Ground-state phase diagram of the hard-core lattice gas on the trellis lattice

The infinite trellis lattice has sites (0,0), (0,1), repeated with periods (2,0) and (1,2), with metric R² = x² + 3y². Each site has an occupation n = 0 or 1, and H = Σ V nᵢnⱼ − Σ μ nᵢ, counting each pair once, with couplings labelled by symmetry class. No two particles may form a pair of class 1 or 2.

class | R² | example | pairs per site
1 | 3 | (0,0) to (0,1) | 1/2
2 | 4 | (1,−1) to (0,0) | 1
2′ | 4 | (0,0) to (2,0) | 1
3 | 7 | (0,0) to (2,1) | 1
5 | 13 | (0,0) to (1,2) | 2

Bound the ground-state energy per site, E₀, for all real V₂′, V₃, V₅ and μ.

With spatial averages θ = ⟨n⟩ and P = ⟨nᵢnⱼ⟩, the energy per site is E = −μθ + V₂′P₂′ + V₃P₃ + 2V₅P₅. An inequality that holds in every state of a small cluster can be averaged over all the cluster's symmetry images. That makes it a linear constraint on these moments in any configuration, periodic or not. Below, a, b, c, … are the values on a cluster's sites, in order, and brackets give the classes of their pairs.

On the right triangle a (0,0), b (2,0), c (0,1) [ac excluded; ab in class 2′; bc in 3], the integer N = a−b+c has ⟨N⟩ = θ and ⟨N²⟩ = 3θ − 2P₂′ − 2P₃, so N(N−1) ≥ 0 gives L₁ = θ − P₂′ − P₃ ≥ 0.
On the triangle a (0,0), b (2,1), c (1,2) [bc excluded; ab in 3; ac in 5], (b+c−a)(b+c−a−1) ≥ 0 gives L₂ = θ − P₃ − P₅ ≥ 0.
On (1,−2), (0,0), (2,0) [bc in 2′; ab, ac in 5], (b+c−a)(b+c−a−1) ≥ 0 gives L₃ = θ + P₂′ − 2P₅ ≥ 0.
On a (0,0), b (0,1), c (−1,2), d (1,2) [ab, bc, bd excluded; cd in 2′; ac, ad in 5], N = a+b+c+d has ⟨N⟩ = 4θ and ⟨N²⟩ = 4θ + 2P₂′ + 4P₅, so (N−1)(N−2) ≥ 0 gives L₄ = 1 − 4θ + P₂′ + 2P₅ ≥ 0.
On a (1,−1), b (0,0), c (2,0), d (0,1) [ab, ac, bd excluded; bc in 2′; cd in 3; ad in 5], N = a+b+c+d has ⟨N⟩ = 4θ and ⟨N²⟩ = 4θ + 2P₂′ + 2P₃ + 2P₅, so (N−1)(N−2) ≥ 0 gives L₅ = 1 − 4θ + P₂′ + P₃ + P₅ ≥ 0.
On the rectangle a (0,0), b (2,0), c (0,1), d (2,1) [ac, bd excluded; ab, cd in 2′; ad, bc in 3], N = a+b+c+d has ⟨N⟩ = 4θ and ⟨N²⟩ = 4θ + 4P₂′ + 4P₃, so (N−1)(N−2) ≥ 0 gives L₆ = 1 − 4θ + 2P₂′ + 2P₃ ≥ 0.
On a (0,0), b (2,0), c (0,1), d (2,1), e (1,2) [ac, bd, ce, de excluded; ab, cd in 2′; ad, bc in 3; ae, be in 5], N = a+b+c+d+e has ⟨N⟩ = 5θ and ⟨N²⟩ = 5θ + 4P₂′ + 4P₃ + 4P₅, so (N−1)(N−2) ≥ 0 gives L₇ = 1 − 5θ + 2P₂′ + 2P₃ + 2P₅ ≥ 0.
On a (−1,−1), b (1,−1), c (−2,0), d (0,0), e (2,0), f (−2,1), g (0,1), k (2,1), l (−1,2), m (1,2), o (1,3), add these lines, whose means follow the arrows:
  c − (a + b + d + k + l) − 2(m + o) → −8θ
  ab + lm − (cd + fg) → 0, in class 2′
  lo − (df + eg) − 2cg → −3P₃
  dm + go + ko → 3P₅
  fo − cm → 0, in a further class 8, with R² = 21
Over 194 allowed states the least sum is −3, so L₈ = 3 − 8θ − 3P₃ + 3P₅ ≥ 0.
On a (−1,−1), b (1,−1), c (3,−1), d (−2,0), e (0,0), f (2,0), g (4,0), k (−2,1), l (0,1), m (2,1), o (4,1), p (−1,2), r (1,2), s (3,2), t (−1,3), u (1,3), v (3,3), add:
  −(e + f) − 2(b + k + o + u) − 3(a + c + p + s) − 4r → −26θ
  ab + bc + pr + rs − 2(ef + lm + tu + uv) → −4P₂′
  −2(rt + rv) − 3(dl + em + fl + gm) → −16P₃
  2(kt + lu + mu + ov) → 8P₅
  2ac − (km + lo) → 0, in a further class 6, with R² = 16
Over 3,590 allowed states the least sum is −12, so L₉ = 6 − 13θ − 2P₂′ − 8P₃ + 4P₅ ≥ 0.

These, with the obvious P₂′ ≥ 0, P₃ ≥ 0 and P₅ ≥ 0, enclose a polytope with 16 vertices. As E is linear, its least value at a vertex bounds E₀ from below.

vertex | k with Lₖ = 0 | θ | P₂′ | P₃ | P₅ | E
I | 1, 2, 3, 5, 6 | 1/2 | 1/2 | 0 | 1/2 | (V₂′ + 2V₅ − μ)/2
II | 1, 2, 3 | 0 | 0 | 0 | 0 | 0
III | 3, 6, 7 | 1/4 | 0 | 0 | 1/8 | (V₅ − μ)/4
IV | 1, 4, 5, 7 | 1/3 | 1/3 | 0 | 0 | (V₂′ − μ)/3
V | 5, 6, 7 | 1/3 | 1/6 | 0 | 1/6 | (V₂′ + 2V₅ − 2μ)/6
VI | 2, 3, 4, 5, 6, 7 | 1/3 | 0 | 1/6 | 1/6 | (V₃ + 2V₅ − 2μ)/6
VII | 1, 2, 4 | 1/4 | 0 | 1/4 | 0 | (V₃ − μ)/4
VIII | 4, 7 | 1/4 | 0 | 1/8 | 0 | (V₃ − 2μ)/8
IX | 7 | 1/5 | 0 | 0 | 0 | −μ/5
X | 1, 4, 5, 8 | 3/8 | 1/4 | 1/8 | 1/8 | (2V₂′ + V₃ + 2V₅ − 3μ)/8
XI | 2, 4, 5, 8 | 3/8 | 1/8 | 3/16 | 3/16 | (2V₂′ + 3V₃ + 6V₅ − 6μ)/16
XII | 1, 2, 4, 8 | 1/3 | 1/9 | 2/9 | 1/9 | (V₂′ + 2V₃ + 2V₅ − 3μ)/9
XIII | 1, 5, 8, 9 | 2/5 | 4/15 | 2/15 | 1/5 | (4V₂′ + 2V₃ + 6V₅ − 6μ)/15
XIV | 2, 5, 8, 9 | 2/5 | 1/5 | 1/6 | 7/30 | (6V₂′ + 5V₃ + 14V₅ − 12μ)/30
XV | 1, 2, 8, 9 | 3/8 | 3/16 | 3/16 | 3/16 | (3V₂′ + 3V₃ + 6V₅ − 6μ)/16
XVI | 1, 2, 5, 9 | 4/9 | 1/3 | 1/9 | 1/3 | (3V₂′ + V₃ + 6V₅ − 4μ)/9

Periodic structures realize these:
I: particles only where y ≡ 0 mod 2 (2-site cell).
II: the empty lattice.
III: particles only where 2x − y ≡ 0 mod 8 (4-site cell).
IV: particles only where y ≡ 0 mod 3 (6-site cell).
V: particles only where 2x + 3y ≡ 1, 3 mod 6 (6-site cell).
VI: particles only where 2x − y ≡ 0, 1 mod 6 (6-site cell).
VII: particles only at (0,0), (2,1), with periods (4,0), (2,4) (8-site cell).
VIII: particles only where 2x − 3y ≡ 0, 9 mod 16 (8-site cell).
IX: particles only where 4x + y ≡ 0, 7 mod 10 (10-site cell).
X: particles only where 4x + y ≡ 0, 2, 7, 9, 10, 15 mod 16 (16-site cell).
XI: particles only where 2x − 7y ≡ 0, 1, 4, 17, 20, 21 mod 32 (16-site cell).
XII: particles only at (0,−3), (0,0), (4,0), (2,1), (−1,2), (1,3), with periods (6,0), (3,6) (18-site cell).
XIII: particles only where 10x + 3y ≡ 0, 1, 2, 6, 10, 11, 15, 16, 20, 21, 25, 29 mod 30 (30-site cell).
XIV: particles only where 8x + y ≡ 0, 2, 5, 10, 13, 15, 16, 19, 20, 25, 26, 29 mod 30 (30-site cell).
XV: particles only at (0,−3), (2,−3), (−2,0), (0,0), (2,0), (4,1), (−1,2), (1,2), (3,3), (5,3), (0,4), (2,5), with periods (8,0), (4,8) (32-site cell).

No structure was found for XVI, so the bounds do not meet everywhere. At μ = 3, V₂′ = 0, V₃ = −2, V₅ = 0, for example, XVI and XIV give −14/9 ≤ E₀ ≤ −23/15, a gap of 1.4% of the range of the realized vertices' energies, −23/15 to 0. A realized vertex is a ground state wherever no adjacent vertex (in brackets) is lower, for example:
XIII: 3μ ≥ 2V₂′ + V₃ + 18V₅ (X), V₃ + 2V₅ ≥ 2V₂′ (XIV), 13V₃ + 6μ ≥ 19V₂′ + 6V₅ (XV), 3V₂′ + 12V₅ ≥ V₃ + 2μ (XVI).
XIV: 5V₃ + 6μ ≥ 18V₂′ + 22V₅ (XI), 2V₂′ ≥ V₃ + 2V₅ (XIII), 5V₃ + 6μ ≥ 3V₂′ + 22V₅ (XV), 12V₂′ + 18V₅ ≥ 5V₃ + 4μ (XVI).
XV: 5V₃ + 6μ ≥ 11V₂′ + 22V₅ (XII), 19V₂′ + 6V₅ ≥ 13V₃ + 6μ (XIII), 3V₂′ + 22V₅ ≥ 5V₃ + 6μ (XIV), 21V₂′ + 42V₅ ≥ 11V₃ + 10μ (XVI).

The last table starts from the box in which each moment has its own range, and admits the Lₖ by cluster size. It counts the region's vertices and those that a structure realizes. The searches whose results were kept took 0.5 s, with candidate clusters and inequalities already listed.

inequalities | vertices | realized | relative volume
none | 16 | 1 | 1180
up to 3 sites | 7 | 1 | 86.0
up to 4 sites | 8 | 6 | 1.05
up to 5 sites | 10 | 9 | 1.001
up to 11 sites | 13 | 12 | 1.0001
up to 17 sites | 16 | 15 | 1.0000